Confining the equilibrium size of ³B₁ in two electrons on three charges 2/3 (isosceles triangle with apex angle 120°)

Two electrons move in the continuum around fixed point charges: X(1) and X(3) are each a distance R from X(2), at an angle of 120°. In atomic units Ĥ = h₁ + h₂ + 1/r₁₂ + C/R, with h = −∇²/2 − (2/3)/r_X(1) − (2/3)/r_X(2) − (2/3)/r_X(3). Here C/R is the centres' exact repulsion, so C is 2·(4/9)/1 + (4/9)/1.732 ≈ 1.145. The point group is C2v, with X(1) at (0, 0.87, −0.17)R, X(2) at (0, 0, 0.33)R and X(3) at (0, −0.87, −0.17)R. E(R) is the lowest level in ³B₁ (transforming like x). Where is its minimum, with the shape held fixed?

Bounds are rounded outwards (lower ones down, upper ones up), C is rounded down in the bound for small R, and each chord's constant term comes from its rounded slope. Gaps and the percentage come from the printed numbers, and the gaps are rounded up.

At each size, h is replaced by certified lower bounds on its levels, and 1/r₁₂ by the smaller (Q r₁₂ Q)⁻¹ on a set Q of orbital pairs. That is Bazley's lower bound on E, and it also gives a ρ below the next level. A normalized ψ of K correlated Gaussians gives the upper bound λ, with residual r = (Ĥ − λ)ψ. For a shift c that makes Ĥ + c positive, (Ĥ − E)(Ĥ − ρ)/(Ĥ + c) ≥ 0. This weighted form of Temple's inequality puts E within the gap μ(ρ + c)/(ρ − λ) of λ, for a certified μ ≥ ⟨r|(Ĥ + c)⁻¹|r⟩, rounded up far enough to cover the rounding of λ. An uncertified scan with a small basis locates the well and guides the choice of sizes. At R = 2.34, where ρ = −0.408 and c = 1.901:

K | λ | weighted gap
8 | −0.4350 | 0.00534·1.493/0.0270 ≤ 0.2953
16 | −0.4371 | 0.000970·1.493/0.0291 ≤ 0.0498
32 | −0.43759 | 0.000161·1.493/0.02959 ≤ 0.00813
64 | −0.43765 | 3.04×10⁻⁵·1.493/0.02965 ≤ 0.00154
128 | −0.437659 | 6.74×10⁻⁶·1.493/0.029659 ≤ 0.000340
256 | −0.4376616 | 1.60×10⁻⁶·1.493/0.0296616 ≤ 0.0000806

The well's lowest upper bound is U = −0.4376616, at R = 2.34. Other sizes, each with its own c, can do with fewer Gaussians where they lie well above that:

R | Bazley | ρ | K | λ | weighted gap | best lower bound L | seconds
0.9 | −0.1596 | −0.124 | 8 | −0.1552 | 0.00474·2.864/0.0312 ≤ 0.4352 | −0.1596 | 13
1.7 | −0.4181 | −0.382 | 16 | −0.4157 | 0.00103·1.795/0.0337 ≤ 0.0549 | −0.4181 | 16
2.15 | −0.4381 | −0.405 | 256 | −0.4363793 | 1.90×10⁻⁶·1.573/0.0313793 ≤ 0.0000953 | −0.4364746 | 99
2.27 | −0.4398 | −0.407 | 256 | −0.437509 | 2.28×10⁻⁶·1.519/0.030509 ≤ 0.000114 | −0.437623 | 91
2.34 | −0.4395 | −0.408 | 256 | −0.4376616 | 1.60×10⁻⁶·1.493/0.0296616 ≤ 0.0000806 | −0.4377422 | 95
2.4 | −0.4392 | −0.408 | 256 | −0.437541 | 3.90×10⁻⁶·1.485/0.029541 ≤ 0.000197 | −0.437738 | 78
2.43 | −0.4390 | −0.408 | 256 | −0.4374061 | 1.57×10⁻⁶·1.471/0.0294061 ≤ 0.0000786 | −0.4374847 | 89
2.65 | −0.4370 | −0.407 | 256 | −0.4351300 | 1.24×10⁻⁶·1.411/0.0281300 ≤ 0.0000622 | −0.4351922 | 97
3.5 | −0.4173 | −0.395 | 16 | −0.4152 | 0.00107·1.288/0.0202 ≤ 0.0683 | −0.4173 | 28
5.5 | −0.3978 | −0.398 | 32 | −0.366 | no bound | −0.3978 | 9.7
7.5 | −0.3809 | −0.382 | 32 | −0.335 | no bound | −0.3809 | 37
16 | −0.3407 | −0.342 | 32 | −0.302 | no bound | −0.3407 | 28

Scaling lengths by R turns R²Ĥ into a kinetic energy plus R times a fixed potential, so R²E is concave and lies above its chords. Between sizes a and b, R²(E − U) is therefore at least its own chord less |U|(R − a)(b − R). Give each size with L > U the reach w = R√((L − U)/|U|), rounded down. By Cauchy–Schwarz, E stays above U between two sizes whose reaches add up to more than the step between them:

R | L − U | w | w + next w, against the step
0.9 | 0.2780616 | 0.717 | 1.076 > 0.8
1.7 | 0.0195616 | 0.359 | 0.47 > 0.45
2.15 | 0.0011870 | 0.111 | 0.1323 > 0.12
2.27 | 0.0000386 | 0.0213 | —
2.34 | −0.0000806 | no reach | —
2.4 | −0.0000764 | no reach | —
2.43 | 0.0001769 | 0.0488 | 0.2478 > 0.22
2.65 | 0.0024694 | 0.199 | 0.953 > 0.85
3.5 | 0.0203616 | 0.754 | 2.404 > 2
5.5 | 0.0398616 | 1.65 | 4.35 > 2
7.5 | 0.0567616 | 2.7 | 10.23 > 8.5
16 | 0.0969616 | 7.53 | —

For small R, uniting the centres and dropping the electrons' repulsion (1s 2s, charge 2) gives E ≥ −2.5 + 1.1454/R, which is at least −0.21 up to R = 0.5. Its reach there is 0.36, and 1.077 > 0.4 joins it to R = 0.9. Over R ≤ 16, then, E is lowest between R = 2.27 and 2.43 (±3.4%), which proves a local minimum. The chords there, rounded down to R²E ≥ 2.3457317 − 2.0267662R, 2.4574168 − 2.0744949R and 2.4332313 − 2.0644176R, keep E above −0.437794, −0.437811 and −0.437739, so that minimum is in [−0.437811, −0.4376616]. Reaching R = 16 from there costs at least 0.0969616. The minimum is at least 0.006633 above separated centres with one 1s electron on a charge 2/3 and one 1s electron on another charge 2/3 (−2/9 − 2/9 = −4/9). Bazley's bounds alone first exceed U at R = 1.7 and 2.65, going outwards.